Rydberg blockade on a king's graph with vacancies (11 atoms), at detuning Δ = 1.5

11 atoms sit on a square grid of spacing 1 (dots are empty):
  .  .  1  .  2
  .  3  4  5  6
  7  8  9 10 11
A radius of 1.6 blockades 23 pairs: 1–3, 1–4, 1–5, 2–5, 2–6, 3–4, 3–7, 3–8, 3–9, 4–5, 4–8, 4–9, 4–10, 5–6, 5–9, 5–10, 5–11, 6–10, 6–11, 7–8, 8–9, 9–10, 10–11. No such pair may be doubly excited. In units of half the Rabi frequency, H = −Σ σˣᵢ − Δk on the allowed configurations, where k counts excited atoms and Δ = 1.5. Bound the lowest energy E₀.

Bounds, including those on Hψ/ψ, ⟨k⟩ and the cliques' levels, are rounded outwards (lower ones down, upper ones up). Widths come from the printed bounds.

Keeping the blockade only inside the cliques {1}, {2}, {3,4,8,9}, {5,6,10,11}, {7} enlarges the space, which can only lower the energy. Each clique is then a superatom whose drive grows as √size, with lowest level −(1.5 + √(2.25 + 4×4))/2 > −2.887 and −(1.5 + √(2.25 + 4×1))/2 = −2, so E₀ ≥ −2×2.887 − 3×2 = −11.774.

Off-diagonal elements are ≤ 0, so E₀ ≥ min Hψ/ψ for any ψ > 0 (Barta). The N(k) configurations with k excitations leave at most F(k) atoms free to be excited. Take ψ = 1.1ᵏ. Then Hψ/ψ (last column) is lowest for an excited set that leaves the most free:
k | N | such a set | its free atoms | F | −k/1.1 − 1.5k − 1.1F ≥
0 | 1 | {} | {1…11} | 11 | −12.1
1 | 11 | {2} | {1,3,4,7…11} | 8 | −11.21
2 | 32 | {2,11} | {1,3,4,7,8,9} | 6 | −11.42
3 | 28 | {1,2,7} | {9,10,11} | 3 | −10.53
4 | 10 | {1,2,7,9} | {11} | 1 | −10.74
5 | 1 | {1,2,7,9,11} | {} | 0 | −12.05
So this ψ gives E₀ ≥ −12.10. From above, ψ = 2.3ᵏ weights the rows by N×5.29ᵏ ≈ 1, 58.2, 895, 4145, 7831, 4143. The unrounded weights give ⟨k⟩ ≥ 3.884, so E₀ ≤ −(1.5 + 2/2.3)⟨k⟩ ≤ −9.20.

Now let ψ be any function of k. Barta gives E₀ ≥ −10.94 if every ratio r(k) = ψ(k+1)/ψ(k) has F(k)r(k) ≤ 10.94 − 1.5k − k/r(k−1). Rounding each down:
  r(0) = 10.94/11 → 0.994
  r(1) = (10.94 − 1.5 − 1/0.994)/8 → 1.054
  r(2) = (10.94 − 3 − 2/1.054)/6 → 1.007
  r(3) = (10.94 − 4.5 − 3/1.007)/3 → 1.153
  r(4) = (10.94 − 6 − 4/1.153)/1 → 1.47
and finally 10.94 − 7.5 − 5/1.47 ≈ 0.039 ≥ 0. This is a tridiagonal eigenproblem with squared off-diagonals (k+1)F(k) = 11, 16, 18, 12, 5. Rayleigh's upper bound replaces F(k) by its mean (k+1)N(k+1)/N(k), giving 11, 2²×32/11 ≈ 11.6, 3²×28/32 ≈ 7.88, 4²×10/28 ≈ 5.71, 5²×1/10 ≈ 2.50.

Or each excited atom brings its own factor:
atoms | neighbours | factor | true occupation ≈
2 | 2: {5,6} | 1.68 | 0.78
7 | 7: {3,8} | 1.62 | 0.77
1 | 1: {3,4,5} | 1.68 | 0.78
11 | 11: {5,6,10} | 1.58 | 0.76
6 | 6: {2,5,10,11} | 0.37 | 0.01
8 | 8: {3,4,7,9} | 0.59 | 0.01
3 | 3: {1,4,7,8,9} | 0.26 | 0.001
9 | 9: {3,4,5,8,10} | 1.58 | 0.74
10 | 10: {4,5,6,9,11} | 0.59 | 0.01
4 | 4: {1,3,5,8,9,10} | 0.37 | 0.01
5 | 5: {1,2,4,6,9,10,11} | 0.26 | 0.0001
Of the 83 configurations, none is worse than the first of these three:
  {3,5} excited, none free: −3 − 2/0.26 ≥ −10.693
  {2,3,10} excited, none free: −4.5 − 1/1.68 − 1/0.26 − 1/0.59 ≥ −10.637
  {1,2,8,10} excited, none free: −6 − 2/1.68 − 2/0.59 ≥ −10.581
So E₀ ≥ −10.693, against −12.10 with one factor.

Barta's and Rayleigh's bounds, each optimized separately, with parameters counted after symmetry and widths relative to the 2.5803 that driving provably gains below −7.5:
  ψ(k), from the two tridiagonal eigenvalues (5 parameters): [−10.9336, −9.2824], 64%
  a factor per excited atom (11 parameters): [−10.5761, −10.0747], 19%
  × a function of k (15 parameters): [−10.2516, −10.0769], 6.8%
  × a factor per free atom (23 parameters): [−10.1041, −10.0800], 0.93%
  × pair factors at distance 2 in the blockade graph (39 parameters): [−10.0885, −10.0801], 0.33%
  eigenvector (all 83 configurations): [−10.0804, −10.0803]

Eigenvectors also give E₀ ≥ −9.144 at Δ = 1.25 and −11.0719 at 1.75. By concavity in Δ, the ground state's ⟨k⟩ lies between 4(10.0803 − 9.144) = 3.7452 and 4(11.0719 − 10.0803) = 3.9664.